The magnetization curve of the spin-(½, 1, ½) Heisenberg triangular tube

Each cell n ∈ ℤ has spins aₙ, bₙ and cₙ of lengths ½, 1 and ½ (ħ = 1), and

H = H₀ − h Sᶻ_total, with H₀ = Σₙ [aₙ·aₙ₊₁ + bₙ·bₙ₊₁ + cₙ·cₙ₊₁ + aₙ·bₙ + bₙ·cₙ + aₙ·cₙ].

Bound M, the ground state's Sᶻ per cell, for h ≥ 0.

Bounds on energies, M and h are rounded outwards (lower ones down, upper ones up). Widths come from the printed bounds.

Let e(h) be the ground-state energy per cell. At h = 3.5, the translates of

K = a₂·a₃ + b₁·b₂ + c₁·c₂ + a₂·b₂ + 0.25 b₁·c₁ + 0.75 b₂·c₂ + a₂·c₂ − 2.75 aᶻ₂ − 0.75 aᶻ₃ − 1.25 bᶻ₁ − 2.25 bᶻ₂ − 1.25 cᶻ₁ − 2.25 cᶻ₂

add up to H. The lowest sectors of K begin at −4.615 for total Sᶻ = 0 (36 states), −5.202 for 1 (30), −5.339 for 2 (17) and −5.232 for 3 (6). So e(3.5) ≥ −5.339.

Below, L ≤ e comes in the same way from clusters of up to ten spins, with optimized weights. These are separate certificates, which are not printed, and L(3.5) = −5.139 improves on the bound from K. A matrix-product state with ⟨H₀⟩ ≤ ε and magnetization m (both rounded safely) gives e ≤ U = ε − hm, rounded up. Reversing all spins shows that M ≥ 0 for h > 0. A ground state at h is a trial state at h′, so (h′ − h)M ≤ U(h) − L(h′), and the best h′ on each side gives the last column. A cluster certificate proves M = 2 for h > 5.415.

h | ε | m | U | L | proved M
0 | −3.0327 | 0 | −3.0327 | −3.217 | within ±0.32
0.5 | −3.0004 | 0.1165 | −3.0586 | −3.248 | 0 to 0.47
1 | −2.8786 | 0.2778 | −3.1564 | −3.343 | 0 to 0.62
1.5 | −2.6571 | 0.4546 | −3.339 | −3.519 | 0.09 to 0.80
2 | −2.3283 | 0.6423 | −3.6129 | −3.776 | 0.26 to 0.98
2.5 | −1.879 | 0.8417 | −3.9832 | −4.132 | 0.46 to 1.16
3 | −1.3065 | 1.0498 | −4.4559 | −4.584 | 0.67 to 1.36
3.5 | −0.6495 | 1.2522 | −5.0322 | −5.139 | 0.90 to 1.52
4 | 0.0477 | 1.4383 | −5.7055 | −5.807 | 1.13 to 1.68
4.5 | 0.7704 | 1.6085 | −6.4678 | −6.549 | 1.32 to 1.79
5 | 1.5256 | 1.7675 | −7.3119 | −7.385 | 1.52 to 1.88
5.5 | 2.75 | 2 | −8.25 | −8.25 | 2

The trial magnetization rises at every step of this grid until it saturates.

At h = 2.5, the rows 1.5 and 3.5 give (−3.519 + 3.9832)/1 ≤ M ≤ (−3.9832 + 5.139)/1. That interval depends on the cluster (a run of sites in the order a₁, b₁, c₁, a₂, …) as follows.

best of up to three clusters of each length, by the sum of both L | L(1.5) | L(3.5) | M(2.5) | width, as a part of saturation | time
a₁…c₂ | −3.983 | −5.326 | 0.0002 to 1.35 | 67% | 0.1 s
b₁…b₃ | −3.778 | −5.19 | 0.20 to 1.21 | 51% | 0.3 s
a₁…b₃ | −3.654 | −5.169 | 0.32 to 1.19 | 44% | 0.8 s
a₁…c₃ | −3.535 | −5.145 | 0.44 to 1.17 | 37% | 2 s
first table (up to 10 spins) | −3.519 | −5.139 | 0.46 to 1.16 | 35% | 4 s

The rounded table can't prove an exactly flat plateau, but it limits how wide one can be. A state of magnetization M has ⟨H₀⟩ ≥ L + hM for every row of the first table. To be a ground state it must lie at or below every trial energy, which is possible only between the fields listed here for chosen values of M.

M | ⟨H₀⟩ ≥ | lowest h | highest h
0 | −3.217 | 0 | (−2.8786 + 3.217)/0.2778 ≤ 1.22
1 | −1.584 | (−1.584 + 2.3283)/(1 − 0.6423) ≥ 2.08 | (−0.6495 + 1.584)/(1.2522 − 1) ≤ 3.71